Weighted clusters for the mixed-spin (1, 1/2) Heisenberg model on a modulated face-centred cubic lattice, J = (−0.5, 1, 1, 0.5)

Spins 1 (A sites) and 1/2 (B sites) sit on an infinite face-centred cubic lattice with a periodic pattern of couplings. Its 3D cell has four sites (A, B1 to B3), and B1(−1,0,1) is B1 shifted by (−1,0,1) cells. Each cell's 24 bonds form four symmetry classes:
class 1, J₁ = −0.5: A–B1, A–B1(−1,0,1), A–B2(−1,0,0), A–B2(0,−1,0), A–B3, A–B3(0,−1,1) (making sheets)
class 2, J₂ = 1: B1–B2(0,−1,0), B1–B2(0,0,−1), B1–B3, B1–B3(1,−1,0), B2–B3(1,0,0), B2–B3(0,0,1) (making sheets)
class 3, J₃ = 1: A–B1(−1,0,0), A–B1(0,0,1), A–B2, A–B2(−1,−1,0), A–B3(0,−1,0), A–B3(0,0,1) (making separate nets)
class 4, J₄ = 0.5: B1–B2, B1–B2(0,−1,−1), B1–B3(1,0,0), B1–B3(0,−1,0), B2–B3, B2–B3(1,0,1) (making a connected net)
H = Σ J Sᵢ·Sⱼ counts each bond once, with ħ = 1. Bound the ground-state energy per site, e.

Bounds are rounded outwards (lower ones down, upper ones up). Unless stated otherwise, gaps and percentages come from the printed numbers.

Let c₁, c₂, c₃, c₄ be the means of ⟨S·S⟩ over each class. Then e = −0.75 c₁ + 1.5 c₂ + 1.5 c₃ + 0.75 c₄. Adding angular momenta shows −c₁ ≥ −1/2 on a bond, 2c₃ + 4c₄ ≥ −5/2 on a six-arm star (B1, B2, B3(1,0,0), B3(0,−1,0), B2(0,−1,−1), A(1,0,0), A(0,0,−1)), c₂ + 2c₄ ≥ −3/4 on a triangle (B1, B2, B3) and 3c₂ + 3c₃ ≥ −7/4 on a tetrahedron (B1(−1,0,0), B3(0,−1,0), B2(−1,−1,0), A). Multiplying by 0.75, 0.09375, 0.1875 and 0.4375 and summing gives e ≥ −1.5157.

Any state bounds e from above. These repeat a unit along the given cell vectors, perhaps with commuting or disjoint gates on top, so that interval arithmetic can evaluate them on the infinite lattice.
optimized unit | repeated by | e ≤
eight unentangled spins | (1,1,0) (1,0,1) (0,1,1) | −0.9375 + 10⁻⁶
eight spins with 48 commuting gates exp(−iθSᶻSᶻ), one a bond, in local axes | (1,1,0) (1,0,1) (0,1,1) | −1.0772
one 8-site cluster | (1,1,0) (1,0,1) (0,1,1) | −1.0069
one 8-site cluster joined by two 4-site gates | (1,1,0) (1,0,1) (0,1,1) | −1.0727

For Anderson's cluster bound, spread one cell's total couplings, −3 for c₁, 6 for c₂, 6 for c₃ and 3 for c₄, over the matching terms in a cluster, to make an operator W. Averaged over its symmetry copies, ⟨W⟩ = 4e in the ground state, so e ≥ λ/4 for its lowest eigenvalue λ. The weights can be tuned, and other terms added with weights that cancel over equivalent places, since neither changes that average. These are six of 50 clusters tried with tuned weights, each the best trade-off of bound and simplicity in its size range, except V, picked as a weaker contrast:
I, a tetrahedron with two of its 24 neighbours: A, B1, B2, B3, B1(0,0,1), B3(0,0,1)
II, a tetrahedron with four of its 24 neighbours: A, B1, B2, B3, B1(−1,0,0), B3(0,−1,0), B1(0,0,1), B3(0,0,1)
III, a tetrahedron with five of its 24 neighbours: A, B1, B2, B3, A(0,0,−1), B1(−1,0,0), B3(0,−1,0), B1(0,0,1), B3(0,0,1)
IV, a triangle with eight of its 22 neighbours: A, B1, B2, B2(0,−1,0), A(1,0,0), B1(0,0,1), B3, B3(0,−1,0), A(0,0,−1), B1(−1,0,0), B3(0,0,1)
V, A with its twelve neighbours: A, B1, B3, B2(−1,0,0), B2(0,−1,0), B1(−1,0,1), B3(0,−1,1), B2, B1(−1,0,0), B1(0,0,1), B3(0,−1,0), B3(0,0,1), B2(−1,−1,0)
VI, A with its twelve neighbours and two further sites: A, B1(−1,0,1), B2(−1,0,0), B3(0,−1,1), B3(0,0,1), B2(−1,−1,0), B1(−1,0,0), B1(0,0,1), B2, B3(0,−1,0), B1, B3, B2(0,−1,0), B1(−1,−1,0), B1(0,1,1)

The table has certified lower bounds on e, with the number of free weights in brackets. The gap is from a row's best bound to the best trial state's energy, relative to that energy's magnitude, 1.0772.
cluster | sites | bonds by class | equal weights | tuned weights | added pair terms | added four-site terms | gap | seconds
I | 6 | 2+4+3+2 | −1.4726 | −1.4376 (3) | none free | −1.4376 (4) | 33% | <0.1
II | 8 | 2+5+5+4 | −1.4442 | −1.3491 (6) | −1.3490 (8) | −1.3464 (33) | 25% | 0.3
III | 9 | 4+5+7+4 | −1.5158 | −1.2942 (8) | −1.2918 (10) | −1.2882 (43) | 20% | 0.8
IV | 11 | 7+6+9+6 | −1.4212 | −1.2434 (24) | −1.2377 (41) | not run | 15% | 2
V | 13 | 6+12+6+12 | −1.3135 | −1.2514 (1) | none free | none free | 16% | 1
VI | 15 | 6+12+6+16 | −1.3403 | −1.2119 (8) | −1.2003 (17) | not run | 11% | 11
On VI, tuned weights close 49% of the gap from −1.3403 and added pair terms 4.4%. The 11 sites of IV beat the 13 of V by 0.0137.

Number the sites of VI from 1 to 15. Each row's terms share its weight evenly.
for | terms | equal weight | mean in a ground state of that W | tuned weight
c₁ | 1–2, 1–11 | −1 | 0.150 | −1.1
c₁ | 1–3, 1–4, 1–12, 1–13 | −2 | 0.173 | −1.9
c₂ | 2–3, 2–4, 11–12, 11–13 | 2 | −0.361 | 1.5
c₂ | 3–12, 4–13 | 1 | −0.330 | 0.2
c₂ | 5–8, 6–7, 7–10, 8–9 | 2 | 0.233 | 2.2
c₂ | 5–9, 6–10 | 1 | 0.247 | 2.1
c₃ | 1–5, 1–6, 1–9, 1–10 | 4 | −0.645 | 4.3
c₃ | 1–7, 1–8 | 2 | −0.680 | 1.7
c₄ | 2–5, 2–6, 9–11, 10–11 | 0.75 | −0.108 | 0.7
c₄ | 3–5, 4–6, 9–12, 10–13 | 0.75 | −0.123 | 0.8
c₄ | 3–7, 4–8, 7–12, 8–13 | 0.75 | −0.139 | 0.2
c₄ | 5–15, 6–14, 9–15, 10–14 | 0.75 | −0.413 | 1.3
Equal weights let c₂ be −0.361 on 2–3 but 0.247 on the equivalent 5–9. Tuning gives these two terms the weights 0.38 and 1.1, and both means become 0.212 in a mixture of the tuned W's lowest states. For total Sᶻ = 0, 1, 2, 3, 4, W's lowest levels are −4.8477, −4.8477, −4.8477, −4.5748, −4.1473, and no other sector goes below the least of them. With these rounded weights, interval Cholesky factorization proves W ≥ −4.8478, so e ≥ −1.2120. The table's −1.2119 comes from a separate certificate, with the weights tuned to seven decimals.

That optimum still tells apart operators that the lattice makes equivalent. Added terms equalize the sets (a), (b) and (c) in turn, each the best of up to four tried, using six of the nine further free weights.
set | added terms | mean just before its turn | weight
(a) | S·S on 2–9, 2–10, 5–11, 6–11 | −0.205 | 0.446
(a) | S·S on 3–8, 4–7, 7–13, 8–12 | −0.264 | −0.484
(a) | S·S on 3–10, 4–9, 5–13, 6–12 | −0.234 | 0.038
(b) | S·S on 2–7, 2–8, 7–11, 8–11 | −0.234 | −0.434
(b) | S·S on 3–6, 4–5, 9–13, 10–12 | −0.235 | −0.105
(b) | S·S on 3–9, 4–10, 5–12, 6–13 | −0.200 | 0.539
(c) | S·S on 3–15, 4–14, 12–15, 13–14 | 0.238 | 0.7
(c) | S·S on 5–6, 9–10 | 0.225 | −0.882
(c) | S·S on 5–7, 6–8, 7–9, 8–10 | 0.235 | 0.182
The twelve earlier weights are now −0.925, −2.075, 0.924, 0.481, 1.513, 3.082, 4.444, 1.556, 0.781, 0.864, −0.203, 1.558. With this rounding, W ≥ −4.8046, so e ≥ −1.2012, a gain of 0.0108. With unrounded weights, the three steps bring 62%, 20% and 18% of the gain. The table's −1.2003 comes from a separate certificate, with all 17 free weights tuned to seven decimals.

The best lower bound is the table's entry for VI with added pair terms, whose certificate isn't printed. So −1.2003 ≤ e ≤ −1.0772, which is 0.1397 to 0.2628 below the unentangled state's −0.9375. Diagonalizing 16 sites with periods (1,1,1) (1,1,−1) (1,−1,1) gives an uncertified −0.8920, which the upper bound rules out for the infinite lattice.
uncertified mean | optimum of cluster VI | best trial state | difference × coefficient in e
c₁ | 0.4462 | 0.4477 | −0.0011
c₂ | 0.2140 | 0.2270 | 0.0195
c₃ | −0.6263 | −0.5832 | 0.0647
c₄ | −0.3295 | −0.2763 | 0.0399
The last column adds up to 0.1230, which differs from cluster VI's gap of 0.1231 owing to rounding.

Retuning cluster IV, without added terms, at other values of J₃ gives these bounds, beside its uncertified means:
J₃ | e ≥ | c₁ | c₂ | c₃ | c₄
0.25 | −0.7656 | 0.23 | −0.23 | −0.28 | −0.19
0.5 | −0.8765 | 0.24 | −0.21 | −0.32 | −0.19
0.75 | −1.0244 | 0.34 | 0.03 | −0.52 | −0.29
1.25 | −1.4784 | 0.43 | 0.19 | −0.64 | −0.33
1.5 | −1.7188 | 0.43 | 0.20 | −0.65 | −0.32
2 | −2.2082 | 0.43 | 0.21 | −0.66 | −0.30
Used as a trial state at another J₃, the original ground state has energy e + (1.5 c₃)(J₃ − 1), which can't be below that row's bound. Since e ≤ −1.0772, J₃ = 2 gives c₃ ≥ (−2.2082 + 1.0772)/1.5 ≥ −0.754 and J₃ = 0.25 gives c₃ ≤ (−0.7656 + 1.0772)/(−1.125) ≤ −0.276.